SU(2) electrons at fillings 1/5, 2/3 and 3/2 of the n = 1 Landau level, near a weaker dielectric

Electrons with two degenerate flavours on the infinite plane are confined to the n = 1 Landau level, with ν particles per flux quantum. Lengths are in magnetic lengths ℓ, and energies in e²/ℓ. A half-space with 0.25 times the host's permittivity begins at distance 0.8, which gives each unit charge an image 0.6. The pair potential is v(r) = 1/r + 0.6/√(r² + 2.56), with transform v̂(k) = 2π(1 + 0.6 exp(−1.6k))/k. The level's form factor is F = 1 − (1/2)x, with x = k². We bound ε, the least interaction energy per particle less the uniform mean field, over all flavour states, in this projected model.

Bounds are rounded outwards: lower ones and their terms down, and upper ones (the trial states' energies) up. Gaps and percentages come from the printed numbers.

The guiding centres Rⱼ have a structure factor s = ⟨|Σⱼ exp(ik·Rⱼ)|²⟩/N ≥ 0, averaged over angles and without the mean density's peak. Write x = k² and [f] = ∫s f exp(−x/2) dx. A particle has on average aₘ = 2ν − 2(−1)ᵐ + [Lₘ] ≥ 0 partners of relative angular momentum m, with Laguerre's Lₘ(x). Swapping a pair's flavours gives −(−1)ᵐ, so the SU(2) generators' structure factor, also nonnegative, has moments [Lₘ]′ = 3 − (3/2)aₘ for even m and −3 + (1/2)aₘ for odd m. Pairs of holes can't be negative in number either, so aₘ ≥ 12 − 12/ν for odd m and 4 − 4/ν for even m. With U = (1 − (1/2)x)² v̂/(4π), ε = ε₀ + [U]/2, where ε₀ = −½∫U exp(−x/2) dx = −0.586494, rounded down. Since s ≥ 0, any W ≤ U has [W] ≤ [U], and any Y ≥ 0 has [Y] ≥ 0. A certificate is a W whose moment the constraints bound from below. Interval arithmetic proves each inequality for all x > 0.

ν = 1/5.
W = 0.159L₀ + 0.038L₁ + 0.116L₂ + 0.022L₃ = 0.335 − 0.336x + 0.182x²/2 − 0.022x³/6 ≤ U

x | 0.5 | 1 | 1.8 | 4 | 7.6 | 10 | 15
U | 0.4747 | 0.1401 | 0.0040 | 0.2561 | 1.432 | 2.539 | 5.461
W | 0.1893 | 0.0863 | 0.0037 | 0.2123 | 1.428 | 2.408 | 3.395

So [W] = 0.43 − 0.67ν + 0.159a₀ + 0.038a₁ + 0.116a₂ + 0.022a₃, and ε ≥ −0.58650 + 0.14800 = −0.43850.

ν = 2/3.
W = 0.091L₀ + 0.089L₂ + 0.008L₃ = 0.188 − 0.202x + 0.113x²/2 − 0.008x³/6 ≤ U

x | 0.5 | 1 | 2.1 | 4 | 7 | 12.7
U | 0.4747 | 0.1401 | 0.0009 | 0.2561 | 1.191 | 4.024
W | 0.1010 | 0.0412 | 0.0006 | 0.1987 | 1.085 | 4.004

So [W] = 0.344 − 0.376ν + 0.091a₀ + 0.089a₂ + 0.008a₃, and ε ≥ −0.58650 + 0.04666 = −0.53984.

ν = 3/2.
W = 0.0965L₀ + 0.095L₂ + 0.011L₃ = 0.2025 − 0.223x + 0.128x²/2 − 0.011x³/6 ≤ U
Y = 0.001L₀ ≥ 0

x | 0.5 | 1 | 2.2 | 4 | 7 | 10 | 15
U | 0.4747 | 0.1401 | 0.0036 | 0.2561 | 1.191 | 2.539 | 5.461
W | 0.1068 | 0.0417 | 0.0021 | 0.2172 | 1.149 | 2.539 | 5.070
Y | 0.0010 | 0.0010 | 0.0010 | 0.0010 | 0.0010 | 0.0010 | 0.0010

So [W] − [Y]′ ≥ 0.05183 + 0.098(a₀ − 4/3) + 0.095(a₂ − 4/3) + 0.011(a₃ − 4), and ε ≥ −0.58650 + 0.02591 = −0.56059.

Upper bounds come from Hartree–Fock states with full flavours and one partly filled. Uniform occupation f of a flavour gives its particles fε₀.

State | ν = 1/5 | ν = 2/3 | ν = 3/2
uniform occupation | −0.1172 | −0.3909 | −0.4887
stripes | −0.3485 (period 5.5) | −0.4962 (period 5.1) | −0.5429 (period 5.1)
triangular Wigner crystal | −0.3955 | −0.5052 (of holes) | −0.5417
triangular crystal of 2-particle bubbles | −0.3316 | −0.5028 (of holes) | −0.5450
triangular crystal of 3-particle bubbles | – | −0.4835 (of holes) | −0.5430

Optimized lower bounds follow, first from the pair constraints up to a given m, and last with one group of them left out.

Constraints | ν = 1/5 | ν = 2/3 | ν = 3/2 | Time
s ≥ 0 alone | −0.5865 | −0.5865 | −0.5865 | –
m ≤ 1 | −0.5865 | −0.5865 | −0.5865 | 0.04 s
m ≤ 3 | −0.4379 | −0.5396 | −0.5599 | 0.06 s
m ≤ 5 | −0.4241 | −0.5396 | −0.5599 | 0.07 s
m ≤ 7 | −0.4220 | −0.5394 | −0.5599 | 0.1 s
m ≤ 11 | −0.4220 | −0.5394 | −0.5599 | 0.1 s
m ≤ 15 | −0.4218 | −0.5393 | −0.5599 | 0.2 s
m ≤ 19 | −0.4216 | −0.5393 | −0.5598 | 0.3 s
m ≤ 19 without aₘ ≥ 0 | −0.5865 | −0.5865 | −0.5598 | –
m ≤ 19 without the flavour channel | −0.4216 | −0.5394 | −0.5598 | –
m ≤ 19 without hole pairs | – | – | −0.5865 | –

With gaps relative to the best trial energy:
At ν = 1/5, −0.4216 ≤ ε ≤ −0.3955 (6.6%); at maximal polarization, the pair constraints of the one partly filled flavour give ε ≥ −0.4214.
At ν = 2/3, −0.5393 ≤ ε ≤ −0.5052 (6.7%); at maximal polarization, the pair constraints of the one partly filled flavour give ε ≥ −0.5283.
At ν = 3/2, −0.5598 ≤ ε ≤ −0.5450 (2.7%); at maximal polarization, the pair constraints of the one partly filled flavour give ε ≥ −0.5596.

The first amplitudes at the relaxations' optima are uncertified, and 0 means under 0.0005.

m | 0 | 1 | 2 | 3 | 4 | 5 | 6 | 7
pseudopotential Vₘ | 0.825 | 0.603 | 0.618 | 0.466 | 0.401 | 0.358 | 0.327 | 0.302
ν = 1/5: aₘ with pair constraints | 0 | 0 | 0 | 0 | 0 | 0 | 0 | 0
in the best trial state | 0 | 0.01 | 0 | 0.17 | 0 | 0.71 | 0 | 1.38
ν = 2/3: aₘ with pair constraints | 0 | 2.36 | 0 | 0 | 3.53 | 2.06 | 0 | 1.69
in the best trial state | 0 | 2.14 | 0 | 2.70 | 0 | 3.04 | 0 | 2.76
ν = 3/2: aₘ with pair constraints | 1.33 | 4.45 | 1.33 | 4.00 | 1.45 | 5.83 | 1.33 | 4.32